A few dressed operators in place of all of T1 and T2: 6 electrons in 5 orbitals of maleimide with its N–H10 bond stretched to 2.65 Å

Maleimide (C₄H₃NO₂, SMILES O=C1C=CC(=O)N1, with its heavy atoms numbered from the left), with its N–H10 bond stretched from 1.01 to 2.65 Å. Bond lengths in Å: C2–N 1.38. We keep 6 electrons in 5 localized RHF/6-31G orbitals, and freeze the other 44. Filled in the mean field: 1 = σ(C2–N), 2 = σ(N–H10), 3 = p(N). Empty: 4 = σ*(N–H10), 5 = σ*(C2–N).

H = Σ h_pq E_pq + ½ Σ (pq|rs)(E_pq E_rs − δ_qr E_ps), where E_pq = a_p†a_q + b_p†b_q, and a and b annihilate up and down electrons. Our bounds are for this finite model, defined by these rounded integrals, with h_pq = h_qp, (pq|rs) = (qp|rs) = (rs|pq) and all others zero. Repulsion integrals under 2 were replaced by their mean field. All energies are in millihartree.
h11 = −3461, h22 = −2970, h33 = −2977, h44 = −1975, h55 = −2299, h12 = −412, h14 = 261, h15 = 408, h24 = −650, h25 = 146, h45 = −68
(11|11) = 720, (11|22) = 435, (11|33) = 523, (11|44) = 307, (11|55) = 667, (22|22) = 564, (22|33) = 487, (22|44) = 409, (22|55) = 425, (33|33) = 579, (33|44) = 314, (33|55) = 502, (44|44) = 488, (44|55) = 288, (55|55) = 675
(12|12) = 37, (13|13) = 43, (14|14) = 35, (15|15) = 161, (23|23) = 65, (24|24) = 145, (25|25) = 27, (34|34) = 12, (35|35) = 23, (45|45) = 14
(11|12) = 87, (11|14) = −81, (11|15) = −32, (11|24) = 112, (11|25) = −50, (11|45) = 11, (22|12) = 20, (22|14) = −18, (22|15) = −106, (22|24) = 144, (22|25) = −15, (22|45) = 17, (33|12) = 51, (33|14) = −58, (33|15) = −106, (33|24) = 146, (33|25) = −31, (33|45) = 25, (44|12) = −17, (44|14) = 34, (44|15) = −57, (44|24) = −32, (44|25) = −4, (44|45) = 10, (55|12) = 76, (55|14) = −76, (55|15) = −5, (55|24) = 121, (55|25) = −42, (55|45) = 6
(12|14) = −10, (12|15) = −13, (12|24) = 27, (12|25) = −27, (12|45) = −8, (13|23) = 30, (13|35) = −20, (14|15) = 9, (14|24) = −42, (14|45) = −12, (15|24) = −48, (15|25) = 19, (15|45) = −26, (23|34) = 21, (23|35) = −18, (24|25) = −9, (24|45) = 9, (25|45) = 8, (34|35) = −2

Can we bound the energy E of the lowest singlet to within 0.2 with a few well-chosen sums of cubic operators? The variational 2-RDM (two-electron reduced density matrix) lower bound, or bootstrap, is a semidefinite program. Its unknowns are the one- and two-body moments (expectation values), and it minimizes ⟨H⟩ under conditions that the true state meets. The moments that it finds, the minimizer, need not be those of any state. They can be taken real, and averaged over spin rotations and the changes of orbitals' signs that leave H unchanged. We start with the sum rules ⟨N⟩ = 6, ⟨E_pq N⟩ = 6⟨E_pq⟩ and ⟨S²⟩ = 0, and with ⟨O†O⟩ ≥ 0 for every O that removes two electrons (the P condition), adds two (Q) or moves one (G). The three-index conditions T1 and T2 are large, so we impose them only on a few chosen operators, such as eigenvectors of their matrices at the current minimizer. Each can give a separate inequality, or a row of a small matrix, which covers their combinations too. At each step we try further conditions, shortlist them by their results, and from that list keep the cheapest that meets the target, or else the cheapest that gains at least half as much as the best.

For orbital 1, say, α1 = a1†a1, β1 = b1†b1, α1′ = 1 − α1, n1 = E11, m1 = 2 − n1, S1 is its spin, and z1 and d1 project on zero and double occupation. A configuration lists the number of electrons in each orbital. The upper bound comes from a trial state, here the lowest singlet eigenvector, at −11531.415. Its main configurations, with their weights rounded down, are 22200 86.2%, 20220 6.6%, 21210 2.7%, 11220 2.7%, 12210 0.55%, 02202 0.38%. Numbers are computed in floating point unless they are called proved. Proved bounds are rounded outwards. Unproved energies and gains can be off by 1 in their last digit, as we round them so that they add up. Working uses the printed numbers, an expectation value given without working uses the unrounded moments, and a 0 may be a small number rounded.

Step 1. P, Q and G give −11532.480, which leaves a gap of 1.065. We show a few of the moments, rounded, in units of 10⁻⁴. We mostly pick ones that differ a lot from the trial state's, or that a test below depends on.
moment | meaning | trial state | minimizer
m3 | holes in p(N) | 4 | 26
m1n5 | holes in σ(C2–N) times electrons in σ*(C2–N) | 199 | 217
m3n4 | holes in p(N) times electrons in σ*(N–H10) | 3 | 39
S3·S4 | spin correlation of p(N) and σ*(N–H10) | 0 | −8
E41² | a pair from σ(C2–N) to σ*(N–H10) | −1136 | −1299
E21m1 | an electron from σ(C2–N) to σ(N–H10), times holes in σ(C2–N) | 135 | 150
E51E42 | electrons from σ(C2–N) to σ*(C2–N) and from σ(N–H10) to σ*(N–H10) | 709 | 807
Against the trial state, the minimizer changes the terms of H that move no electrons by +1.17. Among the others, it saves most on moving two electrons from σ(C2–N) and σ(N–H10) to σ*(N–H10) and σ*(C2–N) (−0.94), then a pair from σ(C2–N) to σ*(N–H10) (−0.57), then a pair from σ(N–H10) to σ*(N–H10) (−0.46).

Erdahl's T1 condition is ⟨O†O + OO†⟩ ≥ 0 for any sum O of products of three annihilators. The three-body terms cancel. T2 is like T1, but for products of a creator followed by two annihilators.
We count one eigenvector for each spin multiplet, and mark the quartets with a star. T1's lowest eigenvalues are −16, −13, −10, −8.0, −7.4, −5.1. T2's lowest eigenvalues are −26, −23, −22, −20, −18*, −17. The lowest eigenvector of T2 begins 0.44 a4†b5a1 − 0.43 a4†a5b1 − 0.31 a4†b4a4 + 0.21 a4†b4a2 + 0.20 a1†b4a1. These terms carry 56% of its weight, and on their own give ⟨O†O + OO†⟩ = 354, so the small terms are what makes it negative.

To find the numbered tests, we scan thousands of simple three-index inequalities at the minimizer, and pick a few that it breaks, favouring short ones with a large estimated gain.

(1) This tests the amplitude for moving an electron from σ(C2–N) to σ(N–H10) with the T1 operators u = a1b1a5, v = a1b2a5 and w = a3b3a5, writing (u,v) for ⟨u†v + vu†⟩.
(u,u) = ⟨α1β1α5 + α1′β1′α5′⟩ = ⟨½ n5 + z1 − ½ m1n5⟩ = ½(124) + 94 − ½(217) = 47.5
(v,v) = ⟨α1β2α5 + α1′β2′α5′⟩ = ⟨½ n5 + ¼ m1m2 − ¼ m1n5 − ¼ m2n5 − ⅓ S1·S2 + ⅓ S1·S5 − ⅓ S2·S5⟩ = ½(124) + ¼(289) − ¼(217) − ¼(53) − ⅓(−188) + ⅓(−14) − ⅓(4) ≈ 123
(w,w) = ⟨α3β3α5 + α3′β3′α5′⟩ = ⟨½ n5 + z3 − ½ m3n5⟩ = ½(124) + 7 − ½(28) = 55
(u,v) = ⟨−b2†b1α1′ + b2†b1α5⟩ = ⟨−½ E21m1 + ⅓ E21n5 + ⅙ E51E25⟩ = −½(150) + ⅓(−21) + ⅙(9) = −80.5
(u,w) = ⟨a3†b3†b1a1⟩ = ⟨½ E31²⟩ = ½(39) = 19.5
(v,w) = ⟨a3†b3†b2a1⟩ = ⟨½ E31E32⟩ = ½(−10) = −5
For O = 5u + 3v − w, (O,O) = 25(47.5) + 9(123) + 55 + 30(−80.5) − 10(19.5) − 6(−5) = −230.5, which is impossible. The trial state gives 70. Mixing in 230.5/300.5 ≈ 77% of the trial state would repair it, so alone it can close at most that much of the gap.

T2′ extends T2 by letting each of its two squares add its own single annihilators, on any of the same orbitals, to O. Three sets in braces give the orbitals for each of O's three factors. Eigenvectors halfway to the trial state are taken at the mean of its moments and the minimizer's. Hastings's perturbative operators are [T, a_p] for empty p and [T†, a_p] for filled p, where T = ½ Σ (pi|qj) E_pi E_qj/(ε_i + ε_j − ε_p − ε_q), over filled i, j and empty p, q, has the double excitations of first-order perturbation theory, and ε is the diagonal of the Fock matrix.
A condition's cost is its number of Lagrange multipliers: one for an equation or inequality, and r(r + 1)/2 for each spin block with r rows, which makes 1000 for P, Q and G. Its gain is the rise in the bound when we add it and solve again.
To search for good orbitals for a type of condition, we estimate the gains of many choices, solve with up to three of the most promising, and list the best. Other candidates may just take the orbitals of a numbered test. In all we solve with 14 conditions, and list 12.
condition | cost | gain
lowest T1 eigenvector | 1 | 0.155
lowest T2 eigenvector | 1 | 0.257
(1) alone | 1 | 0.177
4 lowest T1 eigenvectors as separate inequalities | 4 | 0.267
4 lowest T2 eigenvectors as separate inequalities | 4 | 0.305
4 lowest T1 eigenvectors as one matrix | 10 | 0.288
4 lowest T1 eigenvectors halfway to the trial state as one matrix | 10 | 0.291
4 lowest T2 eigenvectors as one matrix | 10 | 0.318
4 lowest T2 eigenvectors halfway to the trial state as one matrix | 10 | 0.365
T1 on {5}{1,2}{1,2,5} | 22 | 0.136
T2′ on the commutators [H, a_p] | 120 | 0.000
T2′ on the perturbative operators | 120 | 0.000
We keep the lowest T2 eigenvector, and the gap falls to 0.808.

Step 2.
moment | meaning | trial state | minimizer
m3 | holes in p(N) | 4 | 31
m1n5 | holes in σ(C2–N) times electrons in σ*(C2–N) | 199 | 215
S3·S4 | spin correlation of p(N) and σ*(N–H10) | 0 | −12
E31² | a pair from σ(C2–N) to p(N) | 22 | 38
E51E42 | electrons from σ(C2–N) to σ*(C2–N) and from σ(N–H10) to σ*(N–H10) | 709 | 777

T1's lowest eigenvalues are −13, −11, −10, −7.6, −4.8, −4.7. T2's lowest eigenvalues are −23, −21, −19, −19, −15*, −15. The lowest eigenvector of T2 begins 0.45 a2†a5b1 + 0.41 a2†a4b2 − 0.28 a2†b5a1 − 0.26 a2†b4a2 + 0.24 a2†b2a2. These terms carry 57% of its weight, and on their own give ⟨O†O + OO†⟩ = 1482.

(2) This tests the amplitude for moving an electron from σ(C2–N) to σ(N–H10) with the T1 operators u = a1b1a5, v = a1b2a5 and w = a3b3a5.
(u,u) = ⟨α1β1α5 + α1′β1′α5′⟩ = ⟨½ n5 + z1 − ½ m1n5⟩ = 40
(v,v) = ⟨α1β2α5 + α1′β2′α5′⟩ = ⟨½ n5 + ¼ m1m2 − ¼ m1n5 − ¼ m2n5 − ⅓ S1·S2 + ⅓ S1·S5 − ⅓ S2·S5⟩ = 132
(w,w) = ⟨α3β3α5 + α3′β3′α5′⟩ = ⟨½ n5 + z3 − ½ m3n5⟩ = 52
(u,v) = ⟨−b2†b1α1′ + b2†b1α5⟩ = ⟨−½ E21m1 + ⅓ E21n5 + ⅙ E51E25⟩ = −75
(u,w) = ⟨a3†b3†b1a1⟩ = ⟨½ E31²⟩ = 19
(v,w) = ⟨a3†b3†b2a1⟩ = ⟨½ E31E32⟩ = −6
For O = 4u + 2v − w, (O,O) = 16(40) + 4(132) + 52 + 16(−75) − 8(19) − 4(−6) = −108, which is impossible. The trial state gives 34. So alone it can close at most 108/142 ≈ 76% of the gap.

condition | cost | gain
lowest T1 eigenvector | 1 | 0.062
(2) alone | 1 | 0.098
4 lowest T1 eigenvectors as separate inequalities | 4 | 0.088
4 lowest T2 eigenvectors as separate inequalities | 4 | 0.106
4 lowest T1 eigenvectors as one matrix | 10 | 0.117
4 lowest T1 eigenvectors halfway to the trial state as one matrix | 10 | 0.123
4 lowest T2 eigenvectors as one matrix | 10 | 0.146
4 lowest T2 eigenvectors halfway to the trial state as one matrix | 10 | 0.151
4 lowest T2 eigenvectors in one matrix with those kept | 15 | 0.156
T1 on {1}{2,5}{1,2,5} | 22 | 0.050
We keep (2) alone, and the gap falls to 0.710.

Step 3. The unit is now 10⁻⁵.
moment | meaning | trial state | minimizer
m3 | holes in p(N) | 38 | 242
z3 | p(N) empty | 19 | 55
S3·S4 | spin correlation of p(N) and σ*(N–H10) | 0 | −86
E42 | an electron from σ(N–H10) to σ*(N–H10) | −14592 | −14610
E51E42 | electrons from σ(C2–N) to σ*(C2–N) and from σ(N–H10) to σ*(N–H10) | 7089 | 7757

T1's lowest eigenvalues are −104, −87, −65, −53, −39, −30. T2's lowest eigenvalues are −188, −159, −152, −134, −114*, −111. The lowest eigenvector of T2 begins 0.56 a2†a4b2 − 0.30 a2†b4a2 + 0.30 a2†a5b1 + 0.26 b2†b4b2 − 0.20 a2†b5a1. These terms carry 60% of its weight, and on their own give ⟨O†O + OO†⟩ = 3077.

(3) This tests the amplitude for moving an electron from σ(N–H10) to σ*(N–H10) with the T2 operators u = b3†a3a4, v = b3†a2a3 and w = b3†a1a3.
(u,u) = ⟨α3β3′α4 + α3′β3α4′⟩ = ⟨½ m3 − z3 + ⅔ S3·S4⟩ = ½(242) − 55 + ⅔(−86) ≈ 8.7
(v,v) = ⟨α2α3β3′ + α2′α3′β3⟩ = ⟨½ m3 − z3 + ⅔ S2·S3⟩ = ½(242) − 55 + ⅔(−20) ≈ 53
(w,w) = ⟨α1α3β3′ + α1′α3′β3⟩ = ⟨½ m3 − z3 + ⅔ S1·S3⟩ = ½(242) − 55 + ⅔(−2) ≈ 65
(u,v) = ⟨a4†a2α3′ − a4†a2β3′⟩ = ⟨−⅙ E42m3 + ⅓ E43E32⟩ = −⅙(56) + ⅓(−73) ≈ −34
(u,w) = ⟨a4†a1α3′ − a4†a1β3′⟩ = ⟨−⅙ E41m3 + ⅓ E43E31⟩ = −⅙(−84) + ⅓(30) = 24
(v,w) = ⟨−a2†a1α3′ + a2†a1β3′⟩ = ⟨⅙ E21m3 − ⅓ E23E31⟩ = ⅙(−6) − ⅓(−58) ≈ 18.3
For O = 3u + 2v − w, (O,O) = 9(8.7) + 4(53) + 65 + 12(−34) − 6(24) − 4(18.3) ≈ −270, which is impossible. The trial state gives 0.

condition | cost | gain
lowest T2 eigenvector | 1 | 0.101
4 lowest T1 eigenvectors as separate inequalities | 4 | 0.072
4 lowest T2 eigenvectors as separate inequalities | 4 | 0.111
(3) with any coefficients | 6 | 0.031
4 lowest T1 eigenvectors as one matrix | 10 | 0.092
4 lowest T1 eigenvectors halfway to the trial state as one matrix | 10 | 0.108
4 lowest T2 eigenvectors as one matrix | 10 | 0.135
4 lowest T2 eigenvectors in one matrix with those kept | 15 | 0.146
8 lowest T1 eigenvectors as one matrix | 36 | 0.170
T2′ on the commutators [H, a_p] | 120 | 0.000
We keep the lowest T2 eigenvector, and the gap falls to 0.609.

Step 4.
moment | meaning | trial state | minimizer
m3 | holes in p(N) | 38 | 211
z3 | p(N) empty | 19 | 57
S3·S4 | spin correlation of p(N) and σ*(N–H10) | 0 | −67
E42 | an electron from σ(N–H10) to σ*(N–H10) | −14592 | −14721
E41E52 | electrons from σ(C2–N) to σ*(N–H10) and from σ(N–H10) to σ*(C2–N) | −3115 | −2514
Against the trial state, the minimizer changes the terms of H that move no electrons by +1.39. Among the others, it saves most on moving an electron from σ(N–H10) to σ*(N–H10) (−0.48), then two electrons from σ(C2–N) and σ(N–H10) to σ*(N–H10) and σ*(C2–N) (−0.40), then a pair from σ(C2–N) to σ*(C2–N) (−0.35).

T1's lowest eigenvalues are −71, −61, −47, −36, −31, −27. T2's lowest eigenvalues are −122, −106, −102, −93, −76, −72. The lowest eigenvector of T2 begins 0.39 a4†b4a2 − 0.30 a2†a4b2 − 0.25 a4†a5b4 + 0.20 b4†b4b2 + 0.20 a4†a5b1. These terms carry 38% of its weight, and on their own give ⟨O†O + OO†⟩ = 1135.

(4) This tests the amplitude for moving an electron from σ(N–H10) to σ*(N–H10) with the T2 operators u = b3†a3a4, v = b3†a2a3 and w = b3†a1a3.
(u,u) = ⟨α3β3′α4 + α3′β3α4′⟩ = ⟨½ m3 − z3 + ⅔ S3·S4⟩ = ½(211) − 57 + ⅔(−67) ≈ 3.8
(v,v) = ⟨α2α3β3′ + α2′α3′β3⟩ = ⟨½ m3 − z3 + ⅔ S2·S3⟩ = ½(211) − 57 + ⅔(−13) ≈ 40
(w,w) = ⟨α1α3β3′ + α1′α3′β3⟩ = ⟨½ m3 − z3 + ⅔ S1·S3⟩ = ½(211) − 57 + ⅔(9) = 54.5
(u,v) = ⟨a4†a2α3′ − a4†a2β3′⟩ = ⟨−⅙ E42m3 + ⅓ E43E32⟩ = −⅙(54) + ⅓(−36) = −21
(u,w) = ⟨a4†a1α3′ − a4†a1β3′⟩ = ⟨−⅙ E41m3 + ⅓ E43E31⟩ = −⅙(−51) + ⅓(31) ≈ 18.8
(v,w) = ⟨−a2†a1α3′ + a2†a1β3′⟩ = ⟨⅙ E21m3 − ⅓ E23E31⟩ = ⅙(−11) − ⅓(−42) ≈ 12.2
For O = 4u + 2v − w, (O,O) = 16(3.8) + 4(40) + 54.5 + 16(−21) − 8(18.8) − 4(12.2) ≈ −260, which is impossible. The trial state gives 0.

We solve with 12 conditions, and list 10.
condition | cost | gain
lowest T1 eigenvector | 1 | 0.021
lowest T2 eigenvector | 1 | 0.030
4 lowest T1 eigenvectors as separate inequalities | 4 | 0.042
4 lowest T2 eigenvectors as separate inequalities | 4 | 0.054
(4) with any coefficients | 6 | 0.016
4 lowest T1 eigenvectors as one matrix | 10 | 0.063
4 lowest T2 eigenvectors as one matrix | 10 | 0.085
4 lowest T2 eigenvectors in one matrix with those kept | 21 | 0.104
8 lowest T1 eigenvectors as one matrix | 36 | 0.165
T2 on {1,2,4,5}†{1}{5} | 46 | 0.012
We keep the 4 lowest T2 eigenvectors as one matrix, and the gap falls to 0.524.

Step 5.
moment | meaning | trial state | minimizer
d5 | σ*(C2–N) doubly occupied | 469 | 493
m3 | holes in p(N) | 38 | 219
S3·S4 | spin correlation of p(N) and σ*(N–H10) | 0 | −70
E42 | an electron from σ(N–H10) to σ*(N–H10) | −14592 | −14951
E51E45 | electrons from σ(C2–N) to σ*(C2–N) and from σ*(C2–N) to σ*(N–H10) | 67 | 108

T1's lowest eigenvalues are −50, −45, −37, −36, −21, −21. T2's lowest eigenvalues are −96, −84, −69, −60*, −59, −55. The lowest eigenvector of T2 begins 0.35 a2†a5b2 + 0.30 a5†b5a2 + 0.21 a5†b4a2 − 0.20 a2†b2a2 + 0.19 a2†b2a1. These terms carry 33% of its weight, and on their own give ⟨O†O + OO†⟩ = 4235.

(5) This tests the amplitude for moving an electron from σ(C2–N) to σ*(N–H10) with the T2 operators u = b5†a1a5 and v = b5†a4a5.
(u,u) = ⟨α1α5β5′ + α1′α5′β5⟩ = ⟨½ n5 − d5 + ⅔ S1·S5⟩ = ½(1189) − 493 + ⅔(−140) ≈ 8.2
(v,v) = ⟨α4α5β5′ + α4′α5′β5⟩ = ⟨½ n5 − d5 + ⅔ S4·S5⟩ = ½(1189) − 493 + ⅔(−37) ≈ 77
(u,v) = ⟨a4†a1α5 − a4†a1β5⟩ = ⟨−⅙ E41n5 − ⅓ E51E45⟩ = −⅙(59) − ⅓(108) ≈ −46
For O = 2u + v, (O,O) = 4(8.2) + 77 + 4(−46) ≈ −74, which is impossible. The trial state gives 39. So alone it can close at most 74/113 ≈ 65% of the gap.

condition | cost | gain
lowest T1 eigenvector | 1 | 0.021
(5) alone | 1 | 0.011
4 lowest T1 eigenvectors as separate inequalities | 4 | 0.070
4 lowest T2 eigenvectors as separate inequalities | 4 | 0.033
4 lowest T2 eigenvectors as one matrix | 7 | 0.044
4 lowest T1 eigenvectors as one matrix | 10 | 0.090
4 lowest T1 eigenvectors halfway to the trial state as one matrix | 10 | 0.100
T2 on {5}†{5}{1,4} | 13 | 0.013
8 lowest T2 eigenvectors as one matrix | 24 | 0.062
4 lowest T2 eigenvectors in one matrix with those kept | 46 | 0.097
We keep the 4 lowest T1 eigenvectors as separate inequalities, and the gap falls to 0.454.

Step 6.
moment | meaning | trial state | minimizer
m3 | holes in p(N) | 38 | 289
z3 | p(N) empty | 19 | 48
S3·S4 | spin correlation of p(N) and σ*(N–H10) | 0 | −132
E21 | an electron from σ(C2–N) to σ(N–H10) | 8585 | 8622
E42 | an electron from σ(N–H10) to σ*(N–H10) | −14592 | −14573

T1's lowest eigenvalues are −52, −41, −31, −23, −21, −14. T2's lowest eigenvalues are −81, −75, −68, −61*, −60, −57. The lowest eigenvector of T2 begins 0.45 a2†b5a1 − 0.36 a2†a5b1 + 0.28 a1†a4b1 + 0.26 a2†b1a1 + 0.25 b4†b5b1. These terms carry 54% of its weight, and on their own give ⟨O†O + OO†⟩ = 1059.

(6) This tests the amplitude for moving an electron from σ(N–H10) to σ*(N–H10) with the T2 operators u = b3†a3a4 and v = b3†a2a3.
(u,u) = ⟨α3β3′α4 + α3′β3α4′⟩ = ⟨½ m3 − z3 + ⅔ S3·S4⟩ = ½(289) − 48 + ⅔(−132) = 8.5
(v,v) = ⟨α2α3β3′ + α2′α3′β3⟩ = ⟨½ m3 − z3 + ⅔ S2·S3⟩ = ½(289) − 48 + ⅔(−26) ≈ 79
(u,v) = ⟨a4†a2α3′ − a4†a2β3′⟩ = ⟨−⅙ E42m3 + ⅓ E43E32⟩ = −⅙(94) + ⅓(−68) ≈ −38
For O = 2u + v, (O,O) = 4(8.5) + 79 + 4(−38) = −39, which is impossible. The trial state gives 0.

We solve with 11 conditions, and list 10.
condition | cost | gain
lowest T1 eigenvector | 1 | 0.021
lowest T2 eigenvector | 1 | 0.035
(6) alone | 1 | 0.004
4 lowest T1 eigenvectors as separate inequalities | 4 | 0.045
4 lowest T2 eigenvectors as separate inequalities | 4 | 0.037
4 lowest T2 eigenvectors as one matrix | 7 | 0.043
4 lowest T1 eigenvectors as one matrix | 10 | 0.066
4 lowest T1 eigenvectors in one matrix with those kept | 36 | 0.110
4 lowest T2 eigenvectors in one matrix with those kept | 46 | 0.072
T2 on {1,2,4,5}†{1}{5} | 46 | 0.018
We keep the 4 lowest T1 eigenvectors as one matrix, and the gap falls to 0.388.

We stop here, at our limit of six steps.

These six additions cost 27, and fall short of the target. Leaving out each addition in turn would lose 0.079, 0.050, 0.062, 0.069, 0.062 and 0.066. For comparison, P, Q and G would leave 0.219 with all of T1 at a cost of 875, or 0.001 with all of T2′ at a cost of 10455.

For the conditions that we kept, the Lagrange multipliers write H as a constant plus terms with nonnegative expectation values (a sum-of-squares certificate, too long to print). Rounding them and the trial state, checking in exact arithmetic and rounding the result outwards proves −11531.804 ≤ E ≤ −11531.415.
Evaluating the certificate in the trial state shows where the remaining gap is, rounded so as to add up: 0.044 in P, 0.045 in Q, 0.134 in G, 0.055 in step 1's addition, 0.044 in (2), 0.010 in step 3's addition, 0.013 in step 4's addition, 0.022 in step 5's addition and 0.021 in step 6's addition.